A wire network of five cells at flux 1/4 per square

· · 1 ·
2 3 3 ·
4 3 3 5
· · 3 ·

Equal digits mark the unit squares of one cell, and thin wires follow the cells' outlines. With f = 1/4 flux quanta per square, bound the lowest eigenvalue λ of (−i d/ds − a)², where a is the vector potential along a wire and junctions are Kirchhoff. In a superconductor, λ sets the Little–Parks shift of Tc.

Bounds are rounded outwards (lower ones down, upper ones up). Percentages come from the printed bounds.

From the picture's lower left corner, the junctions are at A(1, 3), B(2, 3), C(3, 3), D(0, 2), E(1, 2), F(3, 2), G(1, 1), H(3, 1). A ring of length P whose flux is δ from an integer costs at least (2πδ/P)². Share out each wire's kinetic energy among rings:

cells enclosed | wires | P | flux | level | share | share×level ≥
1 | BC BC′ | 4 | 1/4 | π²/64 | 1/3 | 0.0514
2 | AD AE DE | 4 | 1/4 | π²/64 | 1/12 | 0.0128
4 | DE DG EG | 4 | 1/4 | π²/64 | 1/6 | 0.0257
5 | FH FH′ | 4 | 1/4 | π²/64 | 1/3 | 0.0514
1, 3 | AB AE BC′ CF EG FH GH | 12 | 3/2 | π²/144 | 1/4 | 0.0171
2, 3 | AB AD BC CF DE EG FH GH | 12 | 3/2 | π²/144 | 1/6 | 0.0114
2, 4 | AD AE DG EG | 6 | 1/2 | π²/36 | 1/6 | 0.0456
3, 4 | AB AE BC CF DE DG FH GH | 12 | 3/2 | π²/144 | 1/4 | 0.0171
3, 5 | AB AE BC CF EG FH′ GH | 12 | 3/2 | π²/144 | 1/4 | 0.0171
1, 2, 3, 4, 5 | AB AD BC′ CF DG FH′ GH | 16 | 9/4 | π²/1024 | 1/12 | 0.0008

No wire's shares may exceed 1 in all, and each wire collects share×level from every ring through it. The phase θ is for later.

wire | cells beside it | ℓ | θ = 2πf∫x dy | share used | cost per probability
AB | 3 | 1 | 0 | 1 | 0.0171 + 0.0114 + 0.0171 + 0.0171 + 0.0008 = 0.0635
AD | 2 | 2 | 0 | 1/2 | 0.0128 + 0.0114 + 0.0456 + 0.0008 = 0.0706
AE | 2, 3 | 1 | −π/2 | 1 | 0.0128 + 0.0171 + 0.0456 + 0.0171 + 0.0171 = 0.1097
BC | 1, 3 | 1 | 0 | 1 | 0.0514 + 0.0114 + 0.0171 + 0.0171 = 0.0970
BC′ | 1 | 3 | −π/2 | 2/3 | 0.0514 + 0.0171 + 0.0008 = 0.0693
CF | 3 | 1 | −3π/2 | 1 | 0.0171 + 0.0114 + 0.0171 + 0.0171 + 0.0008 = 0.0635
DE | 2, 4 | 1 | 0 | 2/3 | 0.0128 + 0.0257 + 0.0114 + 0.0171 = 0.0670
DG | 4 | 2 | 0 | 2/3 | 0.0257 + 0.0456 + 0.0171 + 0.0008 = 0.0892
EG | 3, 4 | 1 | −π/2 | 1 | 0.0257 + 0.0171 + 0.0114 + 0.0456 + 0.0171 = 0.1169
FH | 3, 5 | 1 | −3π/2 | 1 | 0.0514 + 0.0171 + 0.0114 + 0.0171 = 0.0970
FH′ | 5 | 3 | −2π | 2/3 | 0.0514 + 0.0171 + 0.0008 = 0.0693
GH | 3 | 4 | π/2 | 1 | 0.0171 + 0.0114 + 0.0171 + 0.0171 + 0.0008 = 0.0635

The cheapest wire bounds the whole, so λ ≥ 0.0635, set by AB, CF and GH. From above, London's trial state has constant modulus. If its phase winds (0, 0, 2, 0, 0) times around the cells, its loop currents 2πj obey Kirchhoff's equations, with lengths as resistances and winding − flux as the source:

4j₁ − j₃ = −1/4
4j₂ − j₃ − j₄ = −1/4
−j₁ − j₂ + 10j₃ − j₄ − j₅ = 2 − 5/4
−j₂ − j₃ + 4j₄ = −1/4
−j₃ + 4j₅ = −1/4

Thus j = (−21, −28, 22, −28, −21)/424, and Σj×(right side) = 41/424. Times 4π², over the total length 21, this gives λ ≤ 0.1818. The windings (0, 0, 1, 0, 0) give the next-lowest value, 0.1996.

Solving on each wire gives an exact count. The levels below k² number Σ⌊kℓ/π⌋ plus the negative pivots of the Hermitian matrix with diagonal Σ cot kℓ and off-diagonals −Σexp(iθ)/sin kℓ.

Here every kℓ is below π, so only the pivots count.

k | pivots, A to H | count
0.3838 | 5.99, 4.21, 3.42, 4.05, 3.73, 3.13, 1.27, 0.00041 | 0
0.3839 | 5.99, 4.21, 3.42, 4.05, 3.73, 3.13, 1.27, −0.0015 | 1

The count gives 0.147302 ≤ λ ≤ 0.147380. The rings reach 43% of that upper bound, and London's exceeds it by 23%.

The three methods at this and other fields:

flux f | rings' bound, best shares | λ | London's bound | windings
1/12 | 0.0284 | 0.0582 to 0.0583 | 0.0656 | (0, 0, 1, 0, 0)
1/6 | 0.0286 | 0.0577 to 0.0578 | 0.0611 | (0, 0, 1, 0, 0)
1/4 | 0.0665 | 0.147302 to 0.147380 | 0.182 | (0, 0, 2, 0, 0)
1/3 | 0.0395 | 0.185 to 0.186 | 0.245 | (0, 0, 2, 0, 0)
5/12 | 0.0685 | 0.221 to 0.222 | 0.372 | (0, 0, 2, 1, 0)
1/2 | 0.0904 | 0.238 to 0.239 | 0.437 | (0, 0, 3, 1, 0)